²¹F in the d5/2–s1/2–d3/2 shell model with a surface delta force, spin 5/2

²¹F is modelled as one proton and four neutrons outside an inert ¹⁶O core, in the finite basis of the orbits 0d5/2, 1s1/2 and 0d3/2 at ε = 0, 0.9 and 5.1 MeV. They interact only through the surface delta force −4πA δ(Ω₁₂), with all radial integrals set to 1 and A = 1 MeV for pairs of isospin 0 and 0.7 MeV for isospin 1. Bound E, the lowest of the 177 levels with spin I = 5/2.

Bounds are rounded outwards (lower ones down, upper ones up). Gaps come from the printed numbers, and each set of other percentages is rounded to sum to 100%, counting any unlisted rest.

Diagonal elements of the interaction V, in MeV:
d5/2–d5/2, J = 0…5: −2.10, −1.63, −0.48, −0.91, −0.20, −1.43
d5/2–s1/2, J = 2, 3: −0.80, −2.00 (T = 0) and −0.84, 0 (T = 1)
d5/2–d3/2, J = 1…4: −3.60, −1.43, −0.74, −1.43 (T = 0) and 0, −0.24, 0, −0.80 (T = 1)
s1/2–s1/2, J = 0, 1: −0.70, −1.00
s1/2–d3/2, J = 1, 2: −2.00, −1.20 (T = 0) and 0, −0.56 (T = 1)
d3/2–d3/2, J = 0…3: −1.40, −1.20, −0.28, −1.20
Between J = 0 pairs in d5/2, s1/2, d3/2, V ≈ [−2.10, −1.21, −1.71; −1.21, −0.70, −0.99; −1.71, −0.99, −1.40].

Average over all determinants of protons (d5/2)¹, neutrons (d5/2)⁴. Pair counts times means of the unrounded V, isospin 0 then 1, are (7/3)·(−1.286) + (23/3)·(−0.420) for d5/2–d5/2. With Σε = 0, this centroid, taken without regard to spin, is −6.22.

H is the sum over 10 pairs of V + (ε₁ + ε₂)/4, whose lowest eigenvalues, with their (J, T), are at least −5.154 (1, 0), −3.535 (0, 1), −3.133 (3, 0) and −2.404 (2, 0). So E ≥ 10·(−5.154) ≥ −51.54. By Sasaki's bound one pair state holds at most (5 − 1)/2 = 2 pairs, so filling the multiplets gives E ≥ 6·(−5.154) + 4·(−3.535) ≥ −45.07.

Minimizing ⟨H⟩ over two-body density matrices that obey necessary conditions gives a lower bound. Coupled to good angular momentum, the matrix has 63 entries, with ⟨I²⟩ = 35/4 (which fixes the spin only on average) and ⟨T²⟩ ≥ 15/4. D, Q and G require ⟨O†O⟩ ≥ 0 for O = aa, a†a† and a†a, and T1 and T2 require ⟨O†O + OO†⟩ ≥ 0 for a†a†a† and a†a†a, in blocks labelled by the rank and isospin of O. Where a row's optimum clearly violates a block not yet imposed, one is named. The last row gives up isospin averaging, to fix exactly Z = 1 valence proton.
conditions | blocks, largest size | E ≥ | gap | violated eigenvalue | time
D | 10, 5 | −24.32 | 240% | G(1, 0): −0.96 | 40 ms
DQ | 20, 5 | −24.32 | 240% | G(1, 0): −0.96 | 50 ms
DG | 22, 8 | −17.18 | 106% | T2(5/2, 1/2): −0.12 | 90 ms
DQG | 32, 8 | −17.18 | 106% | T2(5/2, 1/2): −0.12 | 0.1 s
+T1 | 45, 22 | −17.18 | 106% | T2(5/2, 1/2): −0.12 | 0.3 s
+T2 | 60, 66 | −15.04 | 66% | – | 2 s
+sharp Z | 64, 130 | −12.18 | 12% | – | 26 s
From above, diagonalization (579 states, 30 ms) gives −11.54. So −12.18 ≤ E ≤ −11.54 MeV, with the lower bound from the +sharp Z row, whose own certificate isn't printed. Gaps to that upper bound are shares of 5.32 MeV, the trial state's gain below the centroid.

In the trial state, the DQG certificate's squares make up its gap of 5.64 MeV (D 62%, G 38%). Of its 12 G blocks, these matter most. Listed, from unrounded values, are the lowest eigenvalue at the DQ optimum, the MeV lost if the block is dropped, its squares' value in the trial state, and the main transitions in its leading square.
block | eigenvalue | loss | value | transitions
(1, 0) | −0.96 | 1.8 | 0.47 | 58% d3/2→d5/2, 27% d3/2→d3/2, 9% s1/2→s1/2
(3, 0) | −0.47 | 0.94 | 1.04 | 54% d5/2→d5/2, 20% d3/2→d5/2, 19% d3/2→d3/2
(2, 0) | −0.47 | 0.10 | 0.35 | 66% d3/2→s1/2, 19% d3/2→d5/2, 7% s1/2→d5/2
(2, 1) | −0.03 | 0.026 | 0.20 | 58% d3/2→s1/2, 19% s1/2→d5/2, 16% d3/2→d5/2
(4, 1) | 0.03 | 0.011 | 0.10 | 95% d3/2→d5/2

The orbits' occupations (uncertified), and the number of pairs in the fullest J = 0 isotriplet:
optimum | d5/2 | s1/2 | d3/2 | pairs
DQ | 3.01 | 1.28 | 0.71 | 6.32
DQG | 3.32 | 1.10 | 0.58 | 0.53
+T1 | 3.32 | 1.10 | 0.58 | 0.53
+T2 | 3.44 | 1.11 | 0.45 | 1.02
diagonalization | 4.03 | 0.76 | 0.21 | 1.19

With ⟨H⟩ ≤ −11.54 added, the last rung proves that the lowest state has, on average, 3.10 to 4.58 nucleons in d5/2, 0.23 to 1.58 in s1/2 and 0.04 to 0.67 in d3/2. So d5/2 holds at least 0.42 fewer than the 5 of simple filling.